The double occupancy of C2 in fumaric acid from energy bounds alone

Fumaric acid, C₄H₄O₄, has the SMILES OC(=O)/C=C/C(=O)O, whose order numbers its heavy atoms. It is held planar, with these (y, z) in Å and their images under (y, z) → (−y, −z): O1 (−0.95, 2.80), C2 (0.07, 1.91), O3 (1.24, 2.25), C4 (−0.43, 0.51), H on O1 (−0.55, 3.69). The other hydrogens lie on the outer bisectors, with C–H = 1.09 Å. Ĥ is the Coulomb Hamiltonian of 10 π electrons (50 more are frozen) in 8 orbitals: π₁² π₂² π₃² π₄² π₅² of Hartree–Fock (RHF) in cc-pVDZ, and the 3 virtual π combinations closest to the STO-3G space. Its rounded integrals define a finite-basis problem, not the continuum one. Energies are in mEh, with totals counted from E(RHF) = −453.312 Eh. The Fock levels are π₁ −644 (23% each on O1 and O8), π₂ −636 (26% each on O1 and O8), π₃ −500 (24% each on O1 and O8), π₄ −492 (26% each on O3 and O7), π₅ −414 (39% each on C4 and C5), π₆ 122 (23% each on C4 and C5), π₇ 268 (32% each on C2 and C6) and π₈ 372 (27% each on C4 and C5). Percentages are uncertified weights of orbitals on atoms and, below, of vectors in excitations i → a of the RHF determinant (only the largest are listed).

ψ is the lowest of 600 ¹Ag states (in C₂h), and A is the double occupancy of C2, n↑n↓ in its atomic π orbital, averaged over its C₂h images. Operators are projected on these states. Atomic orbitals are the valence STO-3G functions, projected on the active orbitals and Löwdin-orthogonalized. Enclose ⟨A⟩ in ψ from the concavity of the lowest energy of Ĥ + λA, using a sharp floor under the second level and these trial states, found anew at each λ in fixed orbitals: configuration interaction truncated by excitation rank. Bounds are rounded outwards. Widths are taken from the printed bounds; other table entries, intermediate steps and diagnostics use unrounded values.

As exceptions, the worked example's bounds on ⟨A⟩, its δ, each λ* and ratios quoted in the text come from the printed numbers. The Ritz bound U is rounded up, and Temple's L down.

The RHF value is 0.138. A's spectrum lies between A₋ = 0 and A₊ = 1. With ψ as a trial state, the lowest ¹Ag level of Ĥ + λ(A − 0.14) obeys E₀(λ) ≤ E₀(0) + λ(⟨A⟩ − 0.14). So ⟨A⟩ is enclosed by a Ritz bound U ≥ E₀(0) and Temple's L = E − σ²/(β − E) ≤ E₀(±λ), where E and σ are a trial state's mean energy and spread. β is the second level (at λ = 0, 51% π₄ → π₆) rounded down, and is proved by an untimed Cholesky factorization after lifting the lowest state. λ is in mEh.

CISDT (236 functions) has U = −67.8. At λ = 500, L = −93.59 − 93.032²/(284 + 93.59) ≈ −116.6, so ⟨A⟩ ≥ 0.14 + (−116.6 + 67.8)/500 ≈ 0.04. At λ = −500, L = −73.60 − 63.849²/(252 + 73.60) ≈ −86.2, so ⟨A⟩ ≤ 0.14 + (−67.8 + 86.2)/500 ≈ 0.18.
λ | E | σ | β | L | ⟨A⟩
−2000 | −554.9 | 268 | −535 | −4144.3 | ≤ 2.18
−1000 | −142.0 | 84.2 | 92 | −172.4 | ≤ 0.25
−500 | −73.6 | 63.8 | 252 | −86.2 | ≤ 0.18
−200 | −65.1 | 69.7 | 292 | −78.7 | ≤ 0.20
−100 | −65.8 | 72.7 | 297 | −80.4 | ≤ 0.27
0 | −67.9 | 76.0 | 300 | −83.6 | –
100 | −71.2 | 79.4 | 300 | −88.2 | ≥ −0.07
200 | −75.5 | 82.8 | 298 | −94.0 | ≥ 0.00
500 | −93.6 | 93.0 | 284 | −116.6 | ≥ 0.04
1000 | −135.2 | 109 | 243 | −166.4 | ≥ 0.04
2000 | −241.2 | 134 | 135 | −288.7 | ≥ 0.02

Summed over excited states, the uncertified curvature −E₀″(0) is χ = 2×0.0435²/519 (14% π₄² → π₆²) + 2×0.0791²/541 (37% π₂ → π₆) + 2×0.0878²/657 (24% π₁ → π₇) + 2×0.0749²/1021 (16% π₁ π₄ → π₆ π₇) + … ≈ 0.000122. If the uncertainty δ = U − L(0) = 15.8 and χ stayed constant, ±λ would give a width of 2δ/λ + χλ, which is least, 0.12, at λ* = √(31.6/0.000122) ≈ 510. Of the actual 0.14, rounding aside, about 48% comes from curvature, 42% from the errors of L and the rest from the error of U.

For each trial space, trying round λ in a range set by λ*, the excitation gap and A's spread, and with the width in units of 0.0272, the distance from RHF's 0.1375 to the uncertified true 0.1103:
trial | dimension | ms each | δ | λ* | best λ tried | lower | upper | width
RHF | 1 | <0.1 | 210 | 1900 | 1000, −500 | A₋ | 0.6 | 22
CISD | 72 | 0.5 | 16 | 510 | ±500 | 0.03 | 0.19 | 5.9
CISDT | 236 | 2 | 16 | 510 | ±500 | 0.04 | 0.18 | 5.1
CISDTQ | 461 | 11 | 0.35 | 76 | ±100 | 0.100 | 0.121 | 0.77
CISDTQ5 | 572 | 22 | 0.29 | 69 | 100, −50 | 0.101 | 0.120 | 0.70

From CISDT to CISDTQ5, δ shrinks 55-fold and the width 7.4-fold. The RHF value, 0.1375, is first excluded by CISDTQ, and CISDTQ5 proves that correlation in this space lowers ⟨A⟩ by 0.017 to 0.037.

Varying C4–C5 (moving its two sides rigidly), with new orbitals but λ kept near its best value above, CISDTQ5 gives:
C4–C5 | RHF value | β − U | δ | λ | lower | upper
1.20 Å | 0.135 | 404 | 0.21 | ±50 | 0.100 | 0.115
1.33 Å | 0.138 | 371 | 0.29 | 100, −50 | 0.101 | 0.120
1.50 Å | 0.141 | 328 | 0.45 | ±100 | 0.102 | 0.124
1.60 Å | 0.143 | 305 | 0.57 | ±100 | 0.102 | 0.127